A particle in a convex heptagon

The vertices are A(0, 0), B(1, 0), C(10, 2), D(10, 5), E(9, 6), F(5, 8) and G(2, 8). Bound the lowest eigenvalue λ of the continuum −∇² with hard walls.

Bounds are rounded outwards (lower ones down, upper ones up), and mean energies are rounded up. Gaps and errors come from the printed bounds.

Each side has a linear function d that vanishes on it, and a point's distance from it is d/|∇d|.

side | function | length | value at (5, 4) | length/distance
AB | d₁ = y | 1 | 4 | 1/4
BC | d₂ = 9y + 2 − 2x | √85 | 28 | 85/28
CD | d₃ = 10 − x | 3 | 5 | 3/5
DE | d₄ = 15 − x − y | √2 | 6 | 1/3
EF | d₅ = 21 − x − 2y | 2√5 | 8 | 5/4
FG | d₆ = 8 − y | 3 | 4 | 3/4
GA | d₇ = 4x − y | 2√17 | 16 | 17/8

The area is S = 56.5, the perimeter P = 30.352, and the last column adds up to Q = 8.3440. As 9d₂ + 34d₅ + 13d₇ = 732, the inradius is R ≤ 732/(9√85 + 34√5 + 13√17) ≤ 3.444. With j = 2.4048255… the first zero of J₀, the classical inequalities for convex regions give:

name | inequality | bound
Hersch | λ ≥ (π/2R)² | 0.2080
Makai | λ ≥ (πP/4S)² | 0.1780
Faber–Krahn | λ ≥ πj²/S | 0.3215
Pólya–Szegő | λ ≤ j²Q/2S | 0.4271
Pólya | λ ≤ (πP/2S)² | 0.7121

Next, |∇ψ|² = (∂yψ)² + (∂xψ)². The longest chords in these directions are (70/9)×(0, 1) (between G and (2, 2/9)) and (19/2)×(1, 0) (between C and (1/2, 2)). On a chord t×v, the squared derivative along v costs at least π²/t², so λ ≥ π²(81/4900 + 4/361) ≥ 0.2725.

Barta's bound is the infimum of −∇²φ/φ for a positive φ. With φ = d₁^0.1 d₂^0.9 d₃^0.6 d₅^0.8 d₆^0.2 d₇^0.9 that ratio is

0.09/d₁² + 7.65/d₂² + 0.24/d₃² + 0.8/d₅² + 0.16/d₆² + 1.53/d₇² − 1.62/(d₁d₂) + 0.32/(d₁d₅) + 0.04/(d₁d₆) + 0.18/(d₁d₇) − 2.16/(d₂d₃) + 23.04/(d₂d₅) + 3.24/(d₂d₆) + 27.54/(d₂d₇) − 0.96/(d₃d₅) + 4.32/(d₃d₇) − 0.64/(d₅d₆) + 2.88/(d₅d₇) − 0.36/(d₆d₇).

Exact Bernstein coefficients on 19 triangles show it to be at least 0.253. At (5.2, 4.5), where d = (4.5, 32.1, 4.8, 5.3, 6.8, 3.5, 16.3), it is 0.2542. This bound is below Faber–Krahn's.

Crouzeix–Raviart elements prove λ₂ ≥ 0.782, so Temple's bound is mean − variance/(0.782 − mean). The trial states are d₁d₂d₃d₄d₅d₆d₇ times a polynomial. The mean energy and variance below belong to the polynomial that is best for Temple, and Rayleigh's upper bound has its own.

degree | terms | mean | variance | Temple | Rayleigh | gap/Rayleigh | time
0 | 1 | 0.5169 | 0.220 | no bound | 0.5169 | – | 5 ms
1 | 3 | 0.4277 | 0.07819 | 0.2070 | 0.4229 | 51% | 6 ms
2 | 6 | 0.4145 | 0.07017 | 0.2235 | 0.3984 | 44% | 7 ms
4 | 15 | 0.4213 | 0.0528 | 0.2749 | 0.3801 | 28% | 10 ms
6 | 28 | 0.4261 | 0.0441 | 0.3021 | 0.3743 | 19% | 20 ms
8 | 45 | 0.42524 | 0.03813 | 0.3183 | 0.3723 | 15% | 30 ms

Lehmann–Goerisch with 1021 quintic finite-element functions gives 0.3709013 ≤ λ ≤ 0.3709015. Measured from the latter, Temple's error at degree 8 is about 38 times Rayleigh's. At B, with 167.5°, ψ grows as r^1.07, but these polynomials as r².